17 strictly correlated dipoles in a dome-shaped dot with a dome-shaped core

In the continuous plane, 17 dipoles have a density ρ that is the sum of a part ∝ (1 − r²/4) for r < 2, holding 2, and a part ∝ (1 − r²/100)² for r < 10, holding 15. Pairs at distance d repel with w = 1/d³. V is the least mean repulsion of any plan, a joint distribution of the 17 positions with density ρ.

Bounds on V are rounded outwards (lower ones down, upper ones up), and percentages come from the printed numbers unless stated otherwise.

A first bound uses only ∫r²ρ = 2·(4/3) + 15·25 = 1133/3. As Σ_{i<j} d² = 17Σ|r_i|² − |Σr_i|², the mean d² of the 136 pairs is at most (1/8)·(1133/3) ≈ 47.2, and since w is falling and convex in d², V is at least 136 times w at that d²: V ≥ 0.41.

Upper bounds. The mean number N(r) within r is 1, 2, … at r = 0.859, 1.27, 1.65, 2.16, 2.68, 3.13, 3.56, 3.96, 4.35, 4.74, 5.13, 5.54, 5.97, 6.44, 6.99, 7.71. Cut ρ into 1700 thin annuli of equal weight, deal them into 100 equally likely configurations, optimize each one's angles and rotate it at random. Placing dipoles at N(r) = t, 1 + t, 2 + t, … for 0 < t < 1 gives V ≤ 2.5331, the zigzag t, 2 − t, 2 + t, 4 − t, 4 + t, … gives 2.4455, and annealing the deal gives 2.4099 (9 s).

Lower bounds. Suppose w ≥ g = u(r) + u(r′) + Σ_{l≤L} K_l(r, r′) cos lθ at all radii and mutual angles θ, where each kernel K_l is positive semidefinite. Summed over all pairs and self-pairs, its term is a sum of squared multipole moments, which average at least those of ρ (zero for l > 0). So V ≥ 16∫ρu + ½∬ρρK₀ − ½Σ∫ρK_l(r, r). A semidefinite program finds g in 20 radial splines, and interval arithmetic checks it everywhere, lowering it slightly where needed. Gaps to the best plan are relative to its repulsion:
L | unknowns | V ≥ | gap | time | g at r = r′ = 4.2
0 | 210 | 0.9886 | 59% | 4 s | 0.00169
1 | 420 | 1.7412 | 28% | 8 s | 0.00471 + 0.00572 cos θ
2 | 630 | 2.1032 | 13% | 6 s | 0.00905 + 0.01360 cos θ + 0.00624 cos 2θ
3 | 840 | 2.2783 | 5.5% | 9 s | 0.01374 + 0.02136 cos θ + 0.01216 cos 2θ + 0.00496 cos 3θ
4 | 1050 | 2.3526 | 2.4% | 10 s | 0.01853 + 0.02945 cos θ + 0.01902 cos 2θ + 0.00988 cos 3θ + 0.00346 cos 4θ
6 | 1470 | 2.3970 | 0.54% | 17 s | 0.02442 + 0.03942 cos θ + 0.02719 cos 2θ + 0.01634 cos 3θ + 0.00840 cos 4θ + 0.00344 cos 5θ + 0.00087 cos 6θ
8 | 1890 | 2.3999 | 0.41% | 23 s | 0.02503 + 0.04045 cos θ + 0.02810 cos 2θ + 0.01718 cos 3θ + 0.00906 cos 4θ + 0.00392 cos 5θ + 0.00125 cos 6θ + 0.00025 cos 7θ + 0.00002 cos 8θ
12 | 2730 | 2.4005 | 0.39% | 50 s | 0.02494 + 0.04027 cos θ + 0.02783 cos 2θ + 0.01699 cos 3θ + 0.00893 cos 4θ + 0.00391 cos 5θ + 0.00123 cos 6θ + 0.00025 cos 7θ + 0.00004 cos 8θ + 0.00010 cos 9θ + 0.00011 cos 10θ + 0.00008 cos 11θ + 0.00002 cos 12θ

So 2.4005 ≤ V ≤ 2.4099. What follows is uncertified. In the best plan, multipole fluctuations account for 4% of the unrounded gap (l = 0), 5% (l = 1), 5% (l = 2), 3% (l = 4), 3% (l = 5), 3% (l = 7) and 2% (l = 8). The rest is any other l, w − g on the plan's pairs, and discretization.

The bound's derivative approximates the Kantorovich potential v = δV/δρ; a trap −v would balance the repulsion. The last three columns are averages over the best plan, for a dipole at r and for the count within r:
r | N(r) | ρ | v − v(8.7) | outward force | distance to nearest neighbour | count's variance
0.37 | 0.20 | 0.45 | 1.47 | 0.39 | 1.7 | 0.2
0.66 | 0.61 | 0.43 | 1.33 | 0.55 | 1.6 | 0.2
1.4 | 2.34 | 0.30 | 0.897 | 0.55 | 1.7 | 0.5
2.2 | 4.07 | 0.13 | 0.541 | 0.32 | 2.0 | 0.3
3.1 | 5.92 | 0.12 | 0.334 | 0.16 | 2.5 | 0.1
3.8 | 7.60 | 0.10 | 0.241 | 0.11 | 2.7 | 0.7
4.5 | 9.39 | 0.091 | 0.175 | 0.088 | 2.9 | 0.4
5.2 | 11.17 | 0.076 | 0.123 | 0.065 | 3.3 | 0.6
5.9 | 12.84 | 0.061 | 0.0831 | 0.050 | 3.5 | 0.4
6.8 | 14.67 | 0.041 | 0.0448 | 0.034 | 3.9 | 0.4
8.1 | 16.39 | 0.017 | 0.0100 | 0.019 | 4.6 | 0.4
8.7 | 16.78 | 0.0085 | 0 | 0.014 | 4.9 | 0.2

How closely the rounded series for g follow w at r = r′ = 4.2:
θ | w | L = 1 | L = 2 | L = 4 | L = 12
15° | 0.75870 | 0.01024 | 0.02759 | 0.07216 | 0.10508
30° | 0.09731 | 0.00966 | 0.02395 | 0.05181 | 0.06456
45° | 0.03011 | 0.00875 | 0.01867 | 0.02891 | 0.02992
60° | 0.01350 | 0.00757 | 0.01273 | 0.01214 | 0.01290
75° | 0.00748 | 0.00619 | 0.00717 | 0.00442 | 0.00735
90° | 0.00477 | 0.00471 | 0.00281 | 0.00297 | 0.00476
105° | 0.00338 | 0.00323 | 0.00013 | 0.00315 | 0.00336
120° | 0.00260 | 0.00185 | −0.00087 | 0.00245 | 0.00257
150° | 0.00187 | −0.00024 | 0.00039 | 0.00081 | 0.00187
180° | 0.00169 | −0.00101 | 0.00169 | 0.00168 | 0.00150

Each program's dual is a relaxed pair distribution. In any plan 17 + 2⟨Σ_{i<j} cos lθ⟩ is a mean square, but these distributions need to keep it nonnegative only for l ≤ L:
l | L = 1 | L = 2 | L = 4 | L = 12 | plan
1 | 0.2 | 0.8 | 0.1 | 0.1 | 0.2
2 | −246 | 0.5 | 1.7 | 0.8 | 1.7
3 | 61 | −226 | 1.6 | 3 | 3
4 | 262 | 78 | 6 | 1.9 | 2.2
5 | −52 | 31 | −157 | 11 | 11
6 | −200 | 215 | 95 | 16 | 14